The Hartree–Fock weight in NF₂⁺, from energy moments

NF₂⁺ lies in the yz plane, with z pointing from N along the bisector of its two equal bonds. It has N–F = 1.24 Å and ∠FNF = 108°. Ĥ is the Coulomb Hamiltonian of 16 electrons (8 more are frozen) in 11 orbitals: 2b₂² 4a₁² 3b₂² 5a₁² 1b₁² 4b₂² 1a₂² 6a₁² of Hartree–Fock (RHF) in cc-pVDZ, and the 3 virtual combinations closest to the STO-3G space. Its rounded integrals define a finite-basis problem, not the continuum one. Energies are in mEh, with totals counted from E(RHF) = −252.739 Eh. The Fock levels are 2b₂ −2107 (84% on F), 4a₁ −1487 (66% on F), 3b₂ −1270 (77% on F), 5a₁ −1251 (70% on F), 1b₁ −1204 (75% on F), 4b₂ −1083 (100% on F), 1a₂ −1077 (100% on F), 6a₁ −987 (52% on N), 2b₁ −342 (75% on N), 7a₁ 86 (53% on N) and 5b₂ 89 (61% on N). Percentages are uncertified weights of orbitals on sets of like atoms and, below, of vectors in excitations i → a of the RHF determinant (only the largest are listed).

ψ is the lowest of 2351 ¹A₁ states (in C₂v), with energy E₀. Bound w = |⟨Φ|ψ⟩|², for the RHF determinant Φ, from its Lanczos coefficients a_k (diagonal) and b_k, which encode its energy moments, and a sharp floor under the second level. Bounds are rounded outwards. Widths are taken from the printed bounds; other table entries, intermediate steps and diagnostics use unrounded values.

As exceptions, (V/D)², the share of the variance and the share of the slack come from the printed numbers.

The second ¹A₁ level (83% 6a₁² → 2b₁²), rounded down, is β = 247. A verified Cholesky factorization of Ĥ − β plus a rank-one term proves that only ψ lies below it (this step needs the whole matrix, and is not timed below). So w is Φ's whole weight below 247. These are the heaviest excitations in ψ, each with the norm V and mean energy D of its part of ĤΦ, and the first-order weight (V/D)² (all uncertified):
excitation | coupling V | energy D | (V/D)² | weight in ψ
1b₁ → 2b₁ | 0 | – | 0 | 0.014
1a₂ 6a₁ → 2b₁ 5b₂ | 109 | 1172 | 0.0086 | 0.0078
3b₂ 1b₁ → 2b₁ 5b₂ | 173 | 1746 | 0.0098 | 0.0075
1a₂² → 2b₁² | 90 | 1093 | 0.0068 | 0.0059
4b₂ 1a₂ → 2b₁ 7a₁ | 102 | 1366 | 0.0056 | 0.0053

Their V² make up 24% of the variance, b₁² = 501.70². With a₁ = 0, Cantelli's inequality gives w ≥ 247²/(247² + 501.70²) ≈ 0.195. Next, a₂ = 2185.51, so the Ritz values are 1092.755 ∓ √(1092.755² + 501.70²) = −109.67 and 2295.18. As E₀ is below the first, averaging (Ĥ − 2295.18)² in Φ gives w ≤ (501.70² + 2295.18²)/2404.85² ≈ 0.955 (Gauss). For the other side, the pivots of the Lanczos matrix minus β start from d₁ = −247, with d₂ = 2185.51 − 247 + 501.70²/247 = 2957.6. Closing the chain with a* = β + b₂²/d₂ = 247 + 1113.76²/2957.6 = 666.4 makes β an eigenvalue, with the levels −238.8, 247 and 2843.7 (Gauss–Radau) and the lowest eigenvector (1, −0.4760, 0.5856). No spectrum with these moments has less weight below β (Chebyshev–Markov–Stieltjes), so w ≥ 1/(1 + 0.4760² + 0.5856²) ≈ 0.637.

Repeating this for 10 steps (72 ms to find a_k and b_k), the lowest levels also enclose E₀ (Lehmann, Ritz). The last column uses the uncertified w = 0.8971:
k | a_k | b_k | d_k | a* | E₀ ≥ | E₀ ≤ | w ≥ | w ≤ | width/(1 − w)
1 | 0 | 502 | −247 | −772 | −1019.1 | 0 | 0.195 | 1 | 7.8
2 | 2186 | 1114 | 2958 | 666 | −238.9 | −109.6 | 0.637 | 0.955 | 3.1
3 | 3699 | 2065 | 3033 | 1653 | −164.3 | −126.6 | 0.806 | 0.936 | 1.3
4 | 4896 | 2884 | 3243 | 2812 | −148.6 | −132.3 | 0.858 | 0.926 | 0.66
5 | 6168 | 3357 | 3355 | 3606 | −143.6 | −135.3 | 0.878 | 0.918 | 0.39
6 | 6855 | 3029 | 3248 | 3072 | −141.4 | −137.3 | 0.888 | 0.911 | 0.22
7 | 5396 | 2874 | 2325 | 3799 | −140.7 | −138.6 | 0.892 | 0.906 | 0.14
8 | 6633 | 3082 | 2834 | 3599 | −140.32 | −139.32 | 0.8941 | 0.9014 | 0.071
9 | 6373 | 2752 | 2773 | 2977 | −140.14 | −139.67 | 0.8953 | 0.8991 | 0.037
10 | 5601 | 2478 | 2624 | 2587 | −140.04 | −139.83 | 0.8960 | 0.8979 | 0.018

At k = 3, 70% of the slack is in the lower bound, whose spectrum puts 0.15 at 247. The true second level has 0.00036, and the heaviest excited levels have 0.032 at 291 (58% 1b₁ → 2b₁), 0.0052 at 986 (23% 4a₁ → 7a₁) and 0.0056 at 1485 (13% 4a₁ 1b₁ → 2b₁ 7a₁), uncertified. Lowering β to 54 or −63 would leave w ≥ 0.577 or 0.142. Knowing E₀ = −139.93 would give Eckart's w ≥ 247/386.93 ≈ 0.638, and Gordon's w ≤ 1/(1 + (139.93/501.70)²) ≈ 0.928, and then [0.858, 0.914] at k = 2, [0.885, 0.906] at k = 3 and [0.8921, 0.9016] at k = 4.

Varying ∠FNF, with new orbitals each time:
∠FNF | b₁ | a₂ | b₂ | β | w ≥ (Cantelli) | w at k = 2 | w later | heaviest excitation
90° | 492 | 2119 | 1066 | 286 | 0.252 | [0.687, 0.954] | [0.8983, 0.9033] at k = 8 | 1.3% 1b₁ → 2b₁
108° | 502 | 2186 | 1114 | 247 | 0.195 | [0.637, 0.955] | [0.8953, 0.8991] at k = 9 | 1.4% 1b₁ → 2b₁
120° | 507 | 2207 | 1137 | 198 | 0.132 | [0.566, 0.955] | [0.8899, 0.8931] at k = 10 | 1.4% 1b₁ → 2b₁
140° | 510 | 2210 | 1160 | 97 | 0.034 | [0.369, 0.954] | [0.8693, 0.8730] at k = 12 | 1.5% 1b₁ → 2b₁
160° | 497 | 2181 | 1140 | −31 | none | [0.065, 0.955] | [0.7989, 0.8019] at k = 17 | 4.7% 6a₁ → 7a₁